The kinetic energy of HSeP from energy bounds alone

HSeP lies in the yz plane, with z pointing from Se to P and H on the +y side. It has Se–H = 1.52 Å, Se–P = 2.11 Å and ∠HSeP = 107°. Ĥ is the Coulomb Hamiltonian of 12 electrons (38 more are frozen) in 9 orbitals: 15a′² 16a′² 17a′² 18a′² 6a″² 19a′² of Hartree–Fock (RHF) in cc-pVDZ, and the 3 virtual combinations closest to the STO-3G space. Its rounded integrals define a finite-basis problem, not the continuum one. Energies are in mEh, with totals counted from E(RHF) = −2741.078 Eh. The Fock levels are 15a′ −973 (72% on Se), 16a′ −716 (60% on P), 17a′ −525 (53% on Se), 18a′ −427 (54% on Se), 6a″ −400 (85% on Se), 19a′ −303 (88% on P), 7a″ 82 (85% on P), 20a′ 290 (56% on P) and 21a′ 302 (49% on Se). Percentages are uncertified weights of orbitals on atoms and, below, of vectors in excitations i → a of the RHF determinant (only the largest are listed).

ψ is the lowest of 1316 ¹A′ states (in Cs), and A is the kinetic energy, ½Σp² over the 12 active electrons (in Eh). Operators are projected on these states. Enclose ⟨A⟩ in ψ from the concavity of the lowest energy of Ĥ + λA, using a sharp floor under the second level and these trial states, found anew at each λ in fixed orbitals: configuration interaction truncated by excitation rank. Bounds are rounded outwards. Widths are taken from the printed bounds; other table entries, intermediate steps and diagnostics use unrounded values.

As exceptions, the worked example's bounds on ⟨A⟩, its δ, each λ* and ratios quoted in the text come from the printed numbers. The Ritz bound U is rounded up, and Temple's L down.

Shell by shell, RHF gives 2×2.536 (15a′) + 2×2.070 (16a′) + 2×1.752 (17a′) + 2×1.963 (18a′) + 2×1.768 (6a″) + 2×1.386 (19a′) ≈ 22.95. A's spectrum lies between A₋ = 20.2 and A₊ = 33. With ψ as a trial state, the lowest ¹A′ level of Ĥ + λ(A − 22.9) obeys E₀(λ) ≤ E₀(0) + λ(⟨A⟩ − 22.9). So ⟨A⟩ is enclosed by a Ritz bound U ≥ E₀(0) and Temple's L = E − σ²/(β − E) ≤ E₀(±λ), where E and σ are a trial state's mean energy and spread. β is the second level (at λ = 0, 89% 19a′² → 7a″²) rounded down, and is proved by an untimed Cholesky factorization after lifting the lowest state. λ is in mEh per Eh.

CISDT (396 functions) has U = −57.9. At λ = 50, L = −60.86 − 55.551²/(219 + 60.86) ≈ −71.9, so ⟨A⟩ ≥ 22.9 + (−71.9 + 57.9)/50 ≈ 22.6. At λ = −50, L = −75.88 − 63.816²/(10 + 75.88) ≈ −123.4, so ⟨A⟩ ≤ 22.9 + (−57.9 + 123.4)/50 ≈ 24.3.
λ | E | σ | β | L | ⟨A⟩
−200 | −478.7 | 163 | −471 | −3960.5 | ≤ 42.5
−100 | −123.0 | 97.6 | −117 | −1717.2 | ≤ 39.5
−50 | −75.9 | 63.8 | 10 | −123.4 | ≤ 24.3
−20 | −62.4 | 62.3 | 84 | −89.0 | ≤ 24.5
−10 | −59.8 | 61.8 | 107 | −82.7 | ≤ 25.4
0 | −58.0 | 61.1 | 129 | −78.0 | –
10 | −57.0 | 60.2 | 151 | −74.5 | ≥ 21.2
20 | −56.9 | 59.2 | 171 | −72.3 | ≥ 22.1
50 | −60.9 | 55.6 | 219 | −71.9 | ≥ 22.6
100 | −80.7 | 47.9 | 262 | −87.5 | ≥ 22.6
200 | −159.2 | 36.5 | 299 | −162.2 | ≥ 22.3

Summed over excited states, the uncertified curvature −E₀″(0) is χ = 2×0.429²/635 (29% 18a′ 6a″ → 7a″ 20a′) + 2×0.588²/653 (30% 18a′ 6a″ → 7a″ 21a′) + 2×0.428²/680 (36% 18a′ 19a′ → 20a′ 21a′) + 2×0.667²/688 (13% 16a′ → 20a′) + … ≈ 0.00830. If the uncertainty δ = U − L(0) = 20.1 and χ stayed constant, ±λ would give a width of 2δ/λ + χλ, which is least, 1.2, at λ* = √(40.2/0.00830) ≈ 70. At the two best λ, though, E − L is 11 and 47. Of the actual 1.7, rounding aside, about 69% comes from the errors of L, 26% from curvature and the rest from the error of U.

For each trial space, trying round λ in a range set by λ*, the excitation gap and A's spread, and with the width in units of 0.0987, the distance from RHF's 22.9491 to the uncertified true 23.0478:
trial | dimension | ms each | δ | λ* | best λ tried | lower | upper | width
RHF | 1 | <0.1 | 480 | 340 | 200, −20 | A₋ | A₊ | 130
CISD | 106 | 0.8 | 35 | 92 | 100, −20 | 22.4 | 25.7 | 33
CISDT | 396 | 6 | 20 | 70 | ±50 | 22.6 | 24.3 | 17
CISDTQ | 891 | 54 | 1.1 | 16 | ±20 | 22.93 | 23.23 | 3.0
CISDTQ5 | 1216 | 140 | 0.16 | 6.2 | ±5 | 22.99 | 23.11 | 1.2

From CISDT to CISDTQ5, δ shrinks 120-fold and the width 14-fold. The RHF value, 22.949, is first excluded by CISDTQ5, and that proves that correlation in this space raises ⟨A⟩ by 0.04 to 0.17 Eh. Of the uncertified shift, 0.099, changes of occupation (chiefly 18a′ −0.027, 6a″ −0.039, 7a″ +0.061, 20a′ +0.034 and 21a′ +0.042) supply 0.137. The other −0.038 is off-diagonal, A_pq times the density matrix, with its largest terms from 6a″–7a″ (2×0.344×(−0.106) ≈ −0.073), 19a′–21a′ (2×0.245×(−0.0650) ≈ −0.032) and 17a′–21a′ (2×0.770×0.0147 ≈ 0.023).

Varying ∠HSeP, with new orbitals but λ kept near its best value above, CISDTQ5 gives:
∠HSeP | RHF value | β − U | δ | λ | lower | upper
90° | 23.014 | 177 | 0.17 | ±5 | 23.06 | 23.17
107° | 22.949 | 189 | 0.16 | ±5 | 22.99 | 23.11
120° | 22.925 | 190 | 0.17 | ±5 | 22.97 | 23.09
140° | 22.92 | 179 | 0.21 | ±10 | 22.96 | 23.10
160° | 22.937 | 125 | 0.33 | ±10 | 22.97 | 23.13